Temple's inequality by Wick ordering in three dimensions

(a) A particle in three dimensions has H = −∇² + V with V = x²z²/10 + y⁴/10 + z⁴/10 + x² + y² + yz/2 + z² (ħ²/2m = 1). E₀ is its lowest energy. Enclose E₀ from the mean and variance of H in a Gaussian.
(b) As in (a), with V = x²z²/2 + y⁴/10 + z⁴/10 + x² + y² + yz/2 + z².
(c) As in (a), with V = 2x²z² + y⁴/10 + z⁴/10 + x² + y² + yz/2 + z².

Bounds are rounded outwards (lower ones down, upper ones up), and energy variances are rounded up. Gaps and percentages come from the rounded numbers as printed.

(a) The ground state is unchanged by every reversal of coordinates that keeps V; let E₁ be the next such level. With V₀ = x² + y² + z²,
  V − V₀ = (1/10)(y² − 5/4)² + (1/10)(z² − 5/4)² + x²z²/10 + (1/4)(y + z)² − 5/16
V₀'s first such excited state is the one that grows as x² times its Gaussian, at 1 + 1 + 1 + 2 + 2 = 7, so E₁ ≥ 7 − 5/16 > 33/5 = ρ. If E₁ ≥ ρ, then (H − E₀)(H − ρ) ≥ 0, so a state of mean energy η < ρ and variance σ² gives Temple's bounds η − σ²/(ρ − η) ≤ E₀ ≤ η.

If a Gaussian φ² gives x the variance α, the Wick powers :x²: = x² − α, :x³: = x³ − 3αx and :x⁴: = x⁴ − 6αx² + 3α² are orthogonal, with ⟨(:xⁿ:)²⟩ = n!αⁿ. Mixed powers are their products. In them, the constant term of Hφ/φ is η and the rest gives σ².

Take φ = e^(−x²/2 − y²/2 − z²/2), with variances (1/2, 1/2, 1/2). Then
  Hφ/φ = x²z²/10 + y⁴/10 + z⁴/10 + yz/2 + 3
    = (1/10):x²z²: + (1/10):y⁴: + (1/10):z⁴: + (1/20):x²: + (3/10):y²: + (1/2):yz: + (7/20):z²: + 127/40
  σ² = (1/10)²(1/4) + (1/10)²(3/2) + (1/10)²(3/2) + (1/20)²(1/2) + (3/10)²(1/2) + (1/2)²(1/4) + (7/20)²(1/2) ≤ 0.203
with 31% of that from :yz:. So η = 127/40 and E₀ ≥ 127/40 − 0.203/(33/5 − 127/40) = 85371/27400 > 3.1157.

Take φ = e^(−x²/2 − 3y²/5 − 3z²/5), with variances (1/2, 5/12, 5/12). Then
  Hφ/φ = x²z²/10 + y⁴/10 + z⁴/10 − 11y²/25 + yz/2 − 11z²/25 + 17/5
    = (1/10):x²z²: + (1/10):y⁴: + (1/10):z⁴: + (1/24):x²: − (19/100):y²: + (1/2):yz: − (7/50):z²: + 379/120
  σ² = (1/10)²(25/144) + (1/10)²(625/864) + (1/10)²(625/864) + (1/24)²(1/2) + (19/100)²(25/72) + (1/2)²(25/144) + (7/50)²(25/72) ≤ 0.0799
with 54% of that from :yz:. So η = 379/120 and E₀ ≥ 379/120 − 0.0799/(33/5 − 379/120) > 3.1351.

So 3.1351 ≤ E₀ ≤ 3.1584, a gap of 0.74% of the zero-point energy. Numerically (uncertified) E₀ ≈ 3.14133. On the same scale the lower bounds 3.1157 and 3.1351 miss it by 0.82% and 0.20%, and the upper bounds 3.1750 and 3.1584 by 1.1% and 0.54%.

(b) With V₀ = x² + y² + z²,
  V − V₀ = (1/10)(y² − 5/4)² + (1/10)(z² − 5/4)² + x²z²/2 + (1/4)(y + z)² − 5/16
V₀'s first such excited state is the one that grows as x² times its Gaussian, at 1 + 1 + 1 + 2 + 2 = 7, so E₁ ≥ 7 − 5/16 > 33/5 = ρ.

Take φ = e^(−x²/2 − y²/2 − z²/2), with variances (1/2, 1/2, 1/2). Then
  Hφ/φ = x²z²/2 + y⁴/10 + z⁴/10 + yz/2 + 3
    = (1/2):x²z²: + (1/10):y⁴: + (1/10):z⁴: + (1/4):x²: + (3/10):y²: + (1/2):yz: + (11/20):z²: + 131/40
  σ² = (1/2)²(1/4) + (1/10)²(3/2) + (1/10)²(3/2) + (1/4)²(1/2) + (3/10)²(1/2) + (1/2)²(1/4) + (11/20)²(1/2) ≤ 0.383
with 39% of that from :z²:. So η = 131/40 and E₀ ≥ 131/40 − 0.383/(33/5 − 131/40) = 84051/26600 > 3.159.

Take φ = e^(−7x²/12 − 7y²/12 − 7z²/12), with variances (3/7, 3/7, 3/7). Then
  Hφ/φ = x²z²/2 + y⁴/10 + z⁴/10 − 13x²/36 − 13y²/36 + yz/2 − 13z²/36 + 7/2
    = (1/2):x²z²: + (1/10):y⁴: + (1/10):z⁴: − (37/252):x²: − (131/1260):y²: + (1/2):yz: + (139/1260):z²: + 3173/980
  σ² = (1/2)²(324/2401) + (1/10)²(1944/2401) + (1/10)²(1944/2401) + (37/252)²(18/49) + (131/1260)²(18/49) + (1/2)²(9/49) + (139/1260)²(18/49) ≤ 0.113
with 41% of that from :yz:. So η = 3173/980 and E₀ ≥ 3173/980 − 0.113/(33/5 − 3173/980) > 3.204.

So 3.204 ≤ E₀ ≤ 3.238, a gap of 1.1% of the zero-point energy. Numerically (uncertified) E₀ ≈ 3.2193. On the same scale the lower bounds 3.159 and 3.204 miss it by 1.9% and 0.48%, and the upper bounds 3.275 and 3.238 by 1.7% and 0.58%.

(c) With V₀ = x² + y² + z²,
  V − V₀ = (1/10)(y² − 5/4)² + (1/10)(z² − 5/4)² + 2x²z² + (1/4)(y + z)² − 5/16
V₀'s first such excited state is the one that grows as x² times its Gaussian, at 1 + 1 + 1 + 2 + 2 = 7, so E₁ ≥ 7 − 5/16 > 33/5 = ρ.

Take φ = e^(−x²/2 − y²/2 − z²), with variances (1/2, 1/2, 1/4). Then
  Hφ/φ = 2x²z² + y⁴/10 + z⁴/10 + yz/2 − 3z² + 4
    = 2:x²z²: + (1/10):y⁴: + (1/10):z⁴: + (1/2):x²: + (3/10):y²: + (1/2):yz: − (37/20):z²: + 115/32
  σ² = 2²(1/16) + (1/10)²(3/2) + (1/10)²(3/32) + (1/2)²(1/2) + (3/10)²(1/2) + (1/2)²(1/8) + (37/20)²(1/8) ≤ 0.895
with 48% of that from :z²:. So η = 115/32 and E₀ ≥ 115/32 − 0.895/(33/5 − 115/32) > 3.296.

Take φ = e^(−5x²/8 − 5y²/8 − 3z²/4), with variances (2/5, 2/5, 1/3). Then
  Hφ/φ = 2x²z² + y⁴/10 + z⁴/10 − 9x²/16 − 9y²/16 + yz/2 − 5z²/4 + 4
    = 2:x²z²: + (1/10):y⁴: + (1/10):z⁴: + (5/48):x²: − (129/400):y²: + (1/2):yz: − (1/4):z²: + 2611/750
  σ² = 2²(16/225) + (1/10)²(384/625) + (1/10)²(8/27) + (5/48)²(8/25) + (129/400)²(8/25) + (1/2)²(2/15) + (1/4)²(2/9) ≤ 0.378
with 75% of that from :x²z²:. So η = 2611/750 and E₀ ≥ 2611/750 − 0.378/(33/5 − 2611/750) > 3.360.

So 3.360 ≤ E₀ ≤ 3.482, a gap of 3.5% of the zero-point energy. Numerically (uncertified) E₀ ≈ 3.4397. On the same scale the lower bounds 3.296 and 3.360 miss it by 4.2% and 2.3%, and the upper bounds 3.594 and 3.482 by 4.5% and 1.2%.